Positive operators on two qubits: is (A + B)² ≥ A²?

X, Y, Z are Pauli matrices, and a string is a product of them. Show that A and B are nonnegative, and decide whether (A + B)² ≥ A², as it would be for numbers.
  (a) A = 5 − Z₁ − 3X₁X₂ + 3X₁Z₂; B = 4 − X₂ + 2Z₁X₂ − 2Z₂
  (b) A = 4 + 2Z₁ + 3X₁X₂ + X₁Z₂; B = 6 + 3X₂ + Z₁X₂ − 4Z₂
  (c) A = 5 − Z₁ − 4X₁X₂ − 2X₁Z₂; B = 9 − 4X₂ − 4Z₁X₂ + 2Z₂
  (d) A = 5 + 2Z₁ − X₁X₂ + 4X₁Z₂; B = 4 + 2X₂ − Z₁X₂ + Z₂

Bounds are rounded outwards (lower ones down, upper ones up).

(a) A sum Σ aP of mutually anticommuting strings squares to Σ a², so it is at least −√(Σ a²). Splitting the terms into such groups,
  −Z₁ − 3X₁X₂ + 3X₁Z₂ ≥ −√(1 + 9 + 9) = −√19
and A ≥ 5 − √19 ≥ 0.64. Likewise
  2Z₁X₂ − 2Z₂ ≥ −√(4 + 4) = −2√2
  −X₂ ≥ −1
and B ≥ 3 − 2√2 ≥ 0.17. If A and B commuted, that would settle it. But AB − BA = 12iY₁ − 18iX₁Y₂.

Anticommuting pairs drop out of the symmetric product: AB + BA = 40 + 22Z₁X₂ − 14X₂ + 4Z₁Z₂ − 8Z₁ − 6X₁ − 24X₁X₂ + 12Y₁Y₂ + 24X₁Z₂ − 20Z₂, and B² = 25 − 4Z₁ − 8X₂ + 16Z₁X₂ − 16Z₂. The question is whether M = (A + B)² − A² = AB + BA + B² = 65 + 2H is nonnegative, where H = 19Z₁X₂ − 11X₂ + 2Z₁Z₂ − 6Z₁ − 3X₁ − 12X₁X₂ + 6Y₁Y₂ + 12X₁Z₂ − 18Z₂.

Take the state (unnormalized, with Z = 1 on ↑):
  |↑↑⟩ − 2|↑↓⟩ − 6|↓↑⟩ − 3|↓↓⟩ on sites 1 and 2, with ⟨X₁⟩ = 0, ⟨Z₁⟩ = ⟨Z₁X₂⟩ = −4/5, ⟨X₂⟩ = 16/25, ⟨Z₂⟩ = 12/25, ⟨X₁X₂⟩ = 9/25, ⟨X₁Z₂⟩ = −12/25, ⟨Y₁Y₂⟩ = 3/5, ⟨Z₁Z₂⟩ = −3/5
This gives ⟨H⟩ = 19·(−4/5) − 11·(16/25) + 2·(−3/5) − 6·(−4/5) − 12·(9/25) + 6·(3/5) + 12·(−12/25) − 18·(12/25) = −33.76. Then ⟨M⟩ = 65 + 2·(−33.76) = −2.52, so the inequality is false. M's least eigenvalue (uncertified) is about −2.649.

(b) Grouping the terms,
  2Z₁ + 3X₁X₂ + X₁Z₂ ≥ −√(4 + 9 + 1) = −√14
and A ≥ 4 − √14 ≥ 0.25. Likewise
  3X₂ − 4Z₂ ≥ −√(9 + 16) = −5
  Z₁X₂ ≥ −1
and B ≥ 0. But AB − BA = −6iY₁ + 30iX₁Y₂.

Now AB + BA = 48 + 20Z₁X₂ + 28X₂ − 16Z₁Z₂ + 24Z₁ + 10X₁ + 36X₁X₂ + 2Y₁Y₂ + 12X₁Z₂ − 32Z₂, and B² = 62 + 6Z₁ + 36X₂ + 12Z₁X₂ − 48Z₂. The question is whether M = AB + BA + B² = 110 + 2H is nonnegative, where H = 16Z₁X₂ + 32X₂ − 8Z₁Z₂ + 15Z₁ + 5X₁ + 18X₁X₂ + Y₁Y₂ + 6X₁Z₂ − 40Z₂.

Take the state:
  7|↑↑⟩ − 3|↑↓⟩ + |↓↑⟩ − 2|↓↓⟩ on sites 1 and 2, with ⟨X₁⟩ = 26/63, ⟨Z₁⟩ = 53/63, ⟨X₂⟩ = −46/63, ⟨Z₂⟩ = 37/63, ⟨X₁X₂⟩ = −34/63, ⟨X₁Z₂⟩ = 2/63, ⟨Y₁Y₂⟩ = 22/63, ⟨Z₁X₂⟩ = −38/63, ⟨Z₁Z₂⟩ = 43/63
This gives ⟨H⟩ = 16·(−38/63) + 32·(−46/63) − 8·(43/63) + 15·(53/63) + 5·(26/63) + 18·(−34/63) + 22/63 + 6·(2/63) − 40·(37/63) = −3557/63 ≤ −56.4603. Then ⟨M⟩ = 110 + 2·(−3557/63) = −184/63 ≤ −2.9206, so the inequality is false. M's least eigenvalue is about −2.957.

(c) Grouping the terms,
  −Z₁ − 4X₁X₂ − 2X₁Z₂ ≥ −√(1 + 16 + 4) = −√21
and A ≥ 5 − √21 ≥ 0.41. Likewise
  −4Z₁X₂ + 2Z₂ ≥ −√(16 + 4) = −2√5
  −4X₂ ≥ −4
and B ≥ 5 − 2√5 ≥ 0.52. But AB − BA = −32iY₁ + 32iX₁Y₂.

Now AB + BA = 90 − 32Z₁X₂ − 32X₂ − 4Z₁Z₂ − 18Z₁ + 24X₁ − 72X₁X₂ + 16Y₁Y₂ − 36X₁Z₂ + 20Z₂, and B² = 117 + 32Z₁ − 72X₂ − 72Z₁X₂ + 36Z₂. The question is whether M = AB + BA + B² = 207 + 2H is nonnegative, where H = −52Z₁X₂ − 52X₂ − 2Z₁Z₂ + 7Z₁ + 12X₁ − 36X₁X₂ + 8Y₁Y₂ − 18X₁Z₂ + 28Z₂.

Take the state:
  3|↑↑⟩ + 4|↑↓⟩ + |↓↑⟩ on sites 1 and 2, with ⟨X₁⟩ = ⟨X₁Z₂⟩ = 3/13, ⟨Z₁⟩ = ⟨X₂⟩ = ⟨Z₁X₂⟩ = 12/13, ⟨Z₂⟩ = −3/13, ⟨X₁X₂⟩ = ⟨Y₁Y₂⟩ = 4/13, ⟨Z₁Z₂⟩ = −4/13
This gives ⟨H⟩ = −52·(12/13) − 52·(12/13) − 2·(−4/13) + 7·(12/13) + 12·(3/13) − 36·(4/13) + 8·(4/13) − 18·(3/13) + 28·(−3/13) = −1370/13 ≤ −105.3846. Then ⟨M⟩ = 207 + 2·(−1370/13) = −49/13 ≤ −3.7692, so the inequality is false. M's least eigenvalue is about −4.072.

(d) Grouping the terms,
  2Z₁ − X₁X₂ + 4X₁Z₂ ≥ −√(4 + 1 + 16) = −√21
and A ≥ 5 − √21 ≥ 0.41. Likewise
  2X₂ + Z₂ ≥ −√(4 + 1) = −√5
  −Z₁X₂ ≥ −1
and B ≥ 3 − √5 ≥ 0.76. But AB − BA = −2iY₁ + 18iX₁Y₂.

Now AB + BA = 40 − 2Z₁X₂ + 16X₂ + 4Z₁Z₂ + 16Z₁ + 4X₁ − 8X₁X₂ − 8Y₁Y₂ + 32X₁Z₂ + 10Z₂, and B² = 22 − 4Z₁ + 16X₂ − 8Z₁X₂ + 8Z₂. The question is whether M = AB + BA + B² = 62 + 2H is nonnegative, where H = −5Z₁X₂ + 16X₂ + 2Z₁Z₂ + 6Z₁ + 2X₁ − 4X₁X₂ − 4Y₁Y₂ + 16X₁Z₂ + 9Z₂.

Take the state:
  |↑↑⟩ + |↑↓⟩ − 3|↓↑⟩ + 4|↓↓⟩ on sites 1 and 2, with ⟨X₁⟩ = ⟨X₁X₂⟩ = 2/27, ⟨Z₁⟩ = −23/27, ⟨X₂⟩ = −22/27, ⟨Z₂⟩ = −7/27, ⟨X₁Z₂⟩ = ⟨Y₁Y₂⟩ = −14/27, ⟨Z₁X₂⟩ = 26/27, ⟨Z₁Z₂⟩ = 7/27
This gives ⟨H⟩ = −5·(26/27) + 16·(−22/27) + 2·(7/27) + 6·(−23/27) + 2·(2/27) − 4·(2/27) − 4·(−14/27) + 16·(−14/27) + 9·(−7/27) = −841/27 ≤ −31.1481. Then ⟨M⟩ = 62 + 2·(−841/27) = −8/27 ≤ −0.2962, so the inequality is false. M's least eigenvalue is about −0.413.